Grand potential of free fermions on the hexagonal diamond lattice with two types of bond at T = 1/2

The infinite hexagonal diamond lattice has sites A, B, C and D in each cell (r₁,r₂,r₃). With a bare letter meaning cell 0, the bonds of type 1 are the translates of A–B, A–B(−1,0,0), A–B(0,−1,0), A–D(0,0,−1), C–D, C–D(1,0,0) and C–D(0,1,0); those of type 2 are the translates of B–C. Spinless fermions hop with the one-particle matrix h, whose elements are −1 on type 1 and −2 on type 2, with site energies −1 measured from the chemical potential. With Boltzmann's constant 1, bound W = −1/2 − T ln 2 − Ω, where Ω is the grand potential per site.

Bounds are rounded outwards (lower ones down, upper ones up), and the gaps between them come from the printed numbers.

Over h's eigenvalues ε, Ω = ⟨ε⟩/2 − T⟨ln 2cosh(ε/2T)⟩. So W is the mean of g(x) = (1/2) ln cosh(√x) over the spectrum of x = h². As a sum of T ln(1 + x/ν²) over Matsubara frequencies ν, g has derivatives of alternating sign. The largest absolute row sum of h is 6, so x ≤ 36.

Summing the squares in a row of hᵏ gives the diagonal of h²ᵏ.
At A and D, h²: 5×1² = 5; h⁴: 5² + 7×2² + 9×1² = 62; h⁶: 4×13² + 10² + 4×6² + 9×3² + 18×2² + 6×1² = 1079; h⁸: 62² + 3×44² + 3×42² + 32² + 24² + 9×21² + 21×8² + 2×6² + 15×4² + 24×2² + 6×1² = 22271.
At B and C, h²: 2² + 4×1² = 8; h⁴: 8² + 4² + 6×2² + 9×1² = 113; h⁶: 26² + 22² + 3×13² + 3×6² + 6×4² + 10×3² + 6×2² + 12×1² = 1997; h⁸: 113² + 88² + 3×44² + 3×42² + 6×27² + 3×21² + 6×16² + 12² + 9×8² + 2×6² + 21×4² + 24×2² + 6×1² = 40076.

For k = 0, 1, …, the moments mₖ = ⟨xᵏ⟩ begin 1, 13/2, 175/2, 1538, 62347/2, 1378693/2, 16151450, 788220859/2. The means of (36 − x)xᵏ begin 59/2, 293/2, 1612, 48389/2, 865799/2, 8665024.

A Gauss, Radau or Lobatto rule replaces the spectrum by a few weighted nodes with the same moments up to order K, fixing none, one or both ends of x's range as nodes. The others are the roots of a polynomial that is orthogonal under the weight which vanishes at those ends. The rule integrates a Hermite interpolant of g, whose remainder has one sign, so rules with a node at 0 give lower bounds and the others upper bounds.
K = 1: Lobatto gives (59/72) g(0) + (13/72) g(36), so W ≥ 0.479.
   Gauss gives g(13/2), so W ≤ 0.932.
K = 2: Radau gives (181/350) g(0) + (169/350) g(175/13), so W ≥ 0.718.
   Radau gives 0.9506 g(293/59) + (181/3662) g(36) ≈ 0.7352 + 0.1311, so W ≤ 0.867.
K = 3: Lobatto gives 0.4496 g(0) + 0.5326 g(3224/293) + 0.01776 g(36) ≈ 0 + 0.699 + 0.047, so W ≥ 0.746.
   Gauss, from the roots of 181x² − 3877x + 9363, gives 0.765257 g(2.77435) + 0.23474 g(18.646) ≈ 0.38554 + 0.42548, so W ≤ 0.812.
K = 4: Radau, from the roots of 3121x² − 90737x + 482983, gives 0.3443 g(0) + 0.5294 g(7.016) + 0.1263 g(22.06) ≈ 0 + 0.5190 + 0.2528, so W ≥ 0.771.
   Radau, from the roots of 34789x² − 636773x + 1261267, gives 0.7027 g(2.260) + 0.2902 g(16.04) + 0.007099 g(36) ≈ 0.302 + 0.481 + 0.019, so W ≤ 0.802.
K = 5: Lobatto, from the roots of x² − 25.8135x + 118.886, gives 0.3125 g(0) + 0.5191 g(6.000) + 0.16545 g(19.813) + 0.002979 g(36) ≈ 0 + 0.4578 + 0.3109 + 0.0079, so W ≥ 0.776.
   Gauss, from the roots of 166280x³ − 6104117x² + 52932309x − 65688411, gives 0.5769 g(1.485) + 0.3476 g(10.97) + 0.07549 g(24.26) ≈ 0.176 + 0.455 + 0.160, so W ≤ 0.791.

Gaps are relative to the last row's midpoint, W ≈ 0.784, and some odd K are skipped.
K | W ≥ | W ≤ | gap/W
6 | 0.7816 | 0.7887 | 0.91%
7 | 0.7826 | 0.7861 | 0.45%
8 | 0.7836 | 0.7855 | 0.24%
10 | 0.78407 | 0.78455 | 0.061%
12 | 0.78420 | 0.78434 | 0.018%
14 | 0.784242 | 0.784280 | 0.0048%
These rules and 14 exact moments took 0.5 s. The high-temperature series begins 13/8 − 175/48 + 769/45 − 1059899/10080 ≈ −90.08, with growing terms. At K = 8, knowing only x ≤ 72 gives W ≤ 0.7858, and having no ceiling W ≤ 0.7861, which multiply the gap by 1.2 and 1.3.

Now reverse the hopping's sign on the A–B(0,−1,0) and C–D(1,0,0) bonds.
At A and D, h²: 5×1² = 5; h⁴: 5² + 7×2² + 9×1² = 62; h⁶: 4×13² + 10² + 3×6² + 9×3² + 15×2² + 6×1² = 1031.
At B and C, h²: 2² + 4×1² = 8; h⁴: 8² + 4² + 6×2² + 9×1² = 113; h⁶: 26² + 22² + 3×13² + 3×6² + 2×4² + 9×3² + 6×2² + 13×1² = 1925.
The moments become 1, 13/2, 175/2, 1478, 54827/2, 1064733/2, …, first differing at m₃. With the same K for both models, it takes K = 7 to prove that this raises Ω, by W ≤ 0.7820 against the old bound, W ≥ 0.7826.